Sharing out the kinetic energy in H₇⁶⁺ as a piece of the simple cubic lattice

Nuclei 1–7, each of charge 1, are fixed at (0,0,0), (0,0,1), (0,1,0), (0,1,1), (1,0,0), (1,0,1) and (1,1,1), in units of 2. An electron in ℝ³, at distances r₁, …, r₇ from them, has H = −½Δ − 1/r₁ − … − 1/r₇ in atomic units. How well do fragments of fewer than 7 nuclei bound its ground energy E from below?

Bounds are rounded outwards (lower ones down, upper ones up). Gaps, and the percentages of them closed, come from the printed bounds.

The point group C₃v makes the sites within {1,4,6} and {3,5,7} equivalent. The distances are
site | to 1 | to 2 | to 3 | to 4 | to 5 | to 6 | to 7
1 | 0 | 2 | 2 | 2.83 | 2 | 2.83 | 3.46
2 | 2 | 0 | 2.83 | 2 | 2.83 | 2 | 2.83
3 | 2 | 2.83 | 0 | 2 | 2.83 | 3.46 | 2.83

If H is an average of Hamiltonians with charges on fewer sites, E is at least the average of their ground energies, since H's ground state is a trial state for each of these fragments. If each fragment's weight is shared among its images under C₃v, it's enough to match the total charges 3 on {1,4,6}, 1 on {2} and 3 on {3,5,7}. Single atoms do best with charge 7 each and the weights 3/7, 1/7 and 3/7, which gives E ≥ −24.5. For more sites, a search with linear programs picks weights, and charges in steps of 0.5. Beyond pairs it skips some sets of sites, favouring the most spread out. Pairs are certified in spheroidal coordinates, larger fragments by Birman–Schwinger.

With nearest-neighbour pairs:
−½Δ − 3/r₁ − 4/r₂ (sites 2 apart) ≥ −9.51, weight 1/4
−½Δ − 3/r₁ − 4/r₃ (sites 2 apart) ≥ −9.51, weight 3/4
The charges add up: (1/4)(3) + (3/4)(3) = 3 on {1,4,6}; (1/4)(4) = 1 on {2}; (3/4)(4) = 3 on {3,5,7}. So E ≥ −(1/4)(9.51) − (3/4)(9.51) ≥ −9.51.

With all pairs:
−½Δ − 3.5/r₁ − 3.5/r₄ (sites 2.83 apart) ≥ −7.38, weight 1/7
−½Δ − 3.5/r₁ − 3.5/r₇ (sites 3.46 apart) ≥ −7.14, weight 4/7
−½Δ − 3.5/r₂ − 3.5/r₃ (sites 2.83 apart) ≥ −7.38, weight 2/7
The charges add up: (1/7)(7) + (4/7)(3.5) = 3 on {1,4,6}; (2/7)(3.5) = 1 on {2}; (4/7)(3.5) + (2/7)(3.5) = 3 on {3,5,7}. So E ≥ −(1/7)(7.38) − (4/7)(7.14) − (2/7)(7.38) ≥ −7.25.

With triples:
−½Δ − 2/r₁ − 2/r₄ − 2/r₆ (sites 2.83, 2.83, 2.83 apart) ≥ −3.57, weight 1/3
−½Δ − 2.5/r₁ − 2.5/r₄ − 2.5/r₆ ≥ −5.00, weight 2/15
−½Δ − 2.5/r₂ − 2.5/r₃ − 2.5/r₅ (sites 2.83, 2.83, 2.83 apart) ≥ −5.00, weight 2/5
−½Δ − 2.5/r₃ − 2.5/r₅ − 2.5/r₇ (sites 2.83, 2.83, 2.83 apart) ≥ −5.00, weight 2/15
The charges add up: (1/3)(6) + (2/15)(7.5) = 3 on {1,4,6}; (2/5)(2.5) = 1 on {2}; (2/5)(5) + (2/15)(7.5) = 3 on {3,5,7}. So E ≥ −(1/3)(3.57) − (2/15)(5.00) − (2/5)(5.00) − (2/15)(5.00) ≥ −4.53.

With quadruples:
−½Δ − 1.5/r₁ − 1.5/r₂ − 1.5/r₃ − 1.5/r₆ (sites 2, 2, 2.83, 2.83, 2, 3.46 apart) ≥ −3.45, weight 1/5
−½Δ − 2/r₁ − 1.5/r₃ − 2/r₄ − 2/r₆ (sites 2, 2.83, 2.83, 2, 3.46, 2.83 apart) ≥ −4.39, weight 2/5
−½Δ − 1.5/r₂ − 1.5/r₃ − 1.5/r₅ − 1.5/r₇ (sites 2.83, 2.83, 2.83, 2.83, 2.83, 2.83 apart) ≥ −3.03, weight 1/5
−½Δ − 2/r₂ − 2/r₃ − 2/r₅ − 2/r₇ ≥ −4.38, weight 1/5
The charges add up: (1/5)(3) + (2/5)(6) = 3 on {1,4,6}; (1/5)(1.5) + (1/5)(1.5) + (1/5)(2) = 1 on {2}; (1/5)(1.5) + (2/5)(1.5) + (1/5)(4.5) + (1/5)(6) = 3 on {3,5,7}. So E ≥ −(1/5)(3.45) − (2/5)(4.39) − (1/5)(3.03) − (1/5)(4.38) ≥ −3.93.

All 7 nuclei together, with 13 Sturmian shells each, give −3.4837 ≤ E ≤ −3.4801 in 1.0 s. Gaps are measured from −3.4801.
fragments | site sets tried | lower | gap/(−E) | previous gap closed | added time
atoms | 3 | −24.5 | 604% | – | –
nearest-neighbour pairs | 2 | −9.51 | 173% | 71% | 0.3 s
all pairs | 6 | −7.25 | 108% | 37% | 0.1 s
triples | 8 | −4.53 | 30% | 72% | 2.8 s
quadruples | 5 | −3.93 | 13% | 57% | 7.3 s

By weight, the chosen pairs are 3.19 apart, against 2.56 over all 21 pairs. Searching again without one pair and its equivalents takes −7.25 to −7.41 for {2,3}, −7.38 for {1,7} and −7.29 for {1,4}. The pair bound lets each fragment choose its own state, with these uncertified moments:
state | ⟨−½Δ⟩ | ⟨1/r⟩ at 1,4,6 | ⟨1/r⟩ at 2 | ⟨1/r⟩ at 3,5,7
{1,4}, charges 3.5, 3.5 | 6.08 | 1.92 | – | –
{1,7}, charges 3.5, 3.5 | 6.11 | 1.89 | – | 1.89
{2,3}, charges 3.5, 3.5 | 6.08 | – | 1.92 | 1.92
all 7 | 0.57 | 0.603 | 0.691 | 0.518
On average they pay 6.10 of kinetic energy for 13.4 of attraction, where the real state pays 0.57 for 4.1.

The nuclei repel by at least 8.548, so the −7.25 from all pairs, unlike the atoms' bound, puts this geometry above −0.5, the energy of hydrogen and 6 distant bare nuclei.